Is Seidl's plan optimal for four particles with a Gaussian repulsion?

On a continuous line, the unit cells from x = 0 to 9 have constant densities ρ = A 0.7, B 0.35, C 0.2, D 0.35, E 0.7, F 0.75, G 0.5, H 0.2, J 0.25. Pairs at distance d repel with w = exp(−d²/2.25). V is the least mean repulsion of any plan, a joint distribution of the 4 positions with density ρ.

Bounds on V are rounded outwards (lower ones down, upper ones up), and percentages come from the printed numbers. Numbers after “at least” are rounded down, and those after “within” up, as is the constant κ.

With ∫xρ = 16.75 and ∫x²ρ ≈ 94.133, the mean d² of a pair is at most (2/3)(94.133 − 280.563/4) ≈ 15.99, which would need a fixed centre of mass. As w is falling and convex in d², V ≥ 0.0049.

The running totals of ρ are 0.7, 1.05, 1.25, 1.6, 2.3, 3.05, 3.55, 3.75, 4. Seidl's plan puts particles where they reach t, t + 1, t + 2 and t + 3, for t uniform in (0, 1), moving linearly through
t | positions | repulsion, at the unrounded positions
0 | 0, 1.86, 4.57, 5.93 | 0.693
0.05 | 0.07, 2, 4.64, 6 | 0.678
0.25 | 0.36, 3, 4.93, 6.4 | 0.624
0.3 | 0.43, 3.14, 5, 6.5 | 0.628
0.55 | 0.79, 3.86, 5.33, 7 | 0.698
0.6 | 0.86, 4, 5.4, 7.25 | 0.659
0.7 | 1, 4.14, 5.53, 7.75 | 0.552
0.75 | 1.14, 4.21, 5.6, 8 | 0.520
1 | 1.86, 4.57, 5.93, 9 | 0.492
Integrating over t gives V ≤ 0.59941. The plan would be optimal if w were convex in d, but w is concave below d ≈ 1.06. The tangent at d = 1.69 stays under w down to 0, and using it on that stretch makes w convex and gives V ≥ 0.58687. The two differ because neighbours come within 1.36.

A plan on cell centres becomes a continuous one, with the same distances, when all particles slide together across their cells. This one gives V ≤ 0.734:
probability | cells | d | repulsion, rounded
0.05 | ABEF | 1, 4, 5, 3, 4, 1 | 0.641 + 0.001 + 1×10⁻⁵ + 0.018 + 0.001 + 0.641 ≈ 1.302
0.2 | ACEG | 2, 4, 6, 2, 4, 2 | 0.169 + 0.001 + 1×10⁻⁷ + 0.169 + 0.001 + 0.169 ≈ 0.509
0.05 | ADEG | 3, 4, 6, 1, 3, 2 | 0.018 + 0.001 + 1×10⁻⁷ + 0.641 + 0.018 + 0.169 ≈ 0.847
0.25 | ADFG | 3, 5, 6, 2, 3, 1 | 0.018 + 1×10⁻⁵ + 1×10⁻⁷ + 0.169 + 0.018 + 0.641 ≈ 0.846
0.05 | ADFH | 3, 5, 7, 2, 4, 2 | 0.018 + 1×10⁻⁵ + 3×10⁻¹⁰ + 0.169 + 0.001 + 0.169 ≈ 0.357
0.1 | AEFH | 4, 5, 7, 1, 3, 2 | 0.001 + 1×10⁻⁵ + 3×10⁻¹⁰ + 0.641 + 0.018 + 0.169 ≈ 0.829
0.05 | BEFH | 3, 4, 6, 1, 3, 2 | 0.018 + 0.001 + 1×10⁻⁷ + 0.641 + 0.018 + 0.169 ≈ 0.847
0.25 | BEFJ | 3, 4, 7, 1, 4, 3 | 0.018 + 0.001 + 3×10⁻¹⁰ + 0.641 + 0.001 + 0.018 ≈ 0.679

For a lower bound, take any plan and round each coordinate up or down at random, independently and without bias, to a mesh of spacing h. That adds a variance of h²/6 on average, so if w″ ≤ κ the repulsion rises by at most κh²/6 for each pair, or κh² in all. Here w″ peaks at d² = 3.375, and κ = 0.397 suffices. Whatever the plan, each cell's weight goes equally to its ends, giving node occupations m. So for any potential u on the nodes, the rounded plan costs at least the mesh bound, Σmu + min(repulsion − Σu), minimized over all their configurations. For h = 1, with an optimal u rounded:
x = 0, 1, 2, 3, 4, 5, 6, 7, 8, 9: m = 0.35, 0.525, 0.275, 0.275, 0.525, 0.725, 0.625, 0.35, 0.225, 0.125; u = 0.15, 0.301, 0.453, 0.47, 0.809, 1.132, 0.889, 0.4, 0.151, 0
Rounded down, Σmu is 2.4393 and the minimum is −1.7949, with particles at 0, 3, 5 and 7.

Finer meshes, with upper bounds from sliding plans across cells of side h (the best of which stands for V in gap/V), give
h | nodes | mesh bound | κh², rounded up | V ≥ | V ≤ | gap/V | time
1 | 10 | 0.644 | 0.397 | 0.247 | 0.734 | 81% | 0.02 s
1/2 | 19 | 0.606 | 0.100 | 0.506 | 0.634 | 21% | 0.02 s
1/4 | 37 | 0.601 | 0.025 | 0.576 | 0.609 | 5.5% | 0.08 s
1/8 | 73 | 0.5999 | 0.0063 | 0.5936 | 0.6014 | 1.3% | 0.8 s
1/16 | 145 | 0.59953 | 0.00156 | 0.59797 | 0.59993 | 0.33% | 11 s

The best of these bounds are 0.59797 ≤ V ≤ 0.59941, so Seidl's plan is within 0.25%, but not proved optimal. Changing the range in w = exp(−d²/s), and taking the better of the mesh h = 1/8 and the bounds from Seidl's plan:
s | V ≥ | V ≤ | Seidl's plan | which is
0.25 | 0.0003407 | 0.0003408 | 0.0003408 | optimal, as the tangent at d = 0.57 leaves w unchanged at all its distances
1 | 0.1538 | 0.1539 | 0.1539 | optimal, as the tangent at d = 1.13 leaves w unchanged at all its distances
6.25 | 1.6554 | 1.6588 | 1.6626 | too high by at least 0.22%
20.25 | 3.3378 | 3.3395 | 3.4005 | too high by at least 1.8%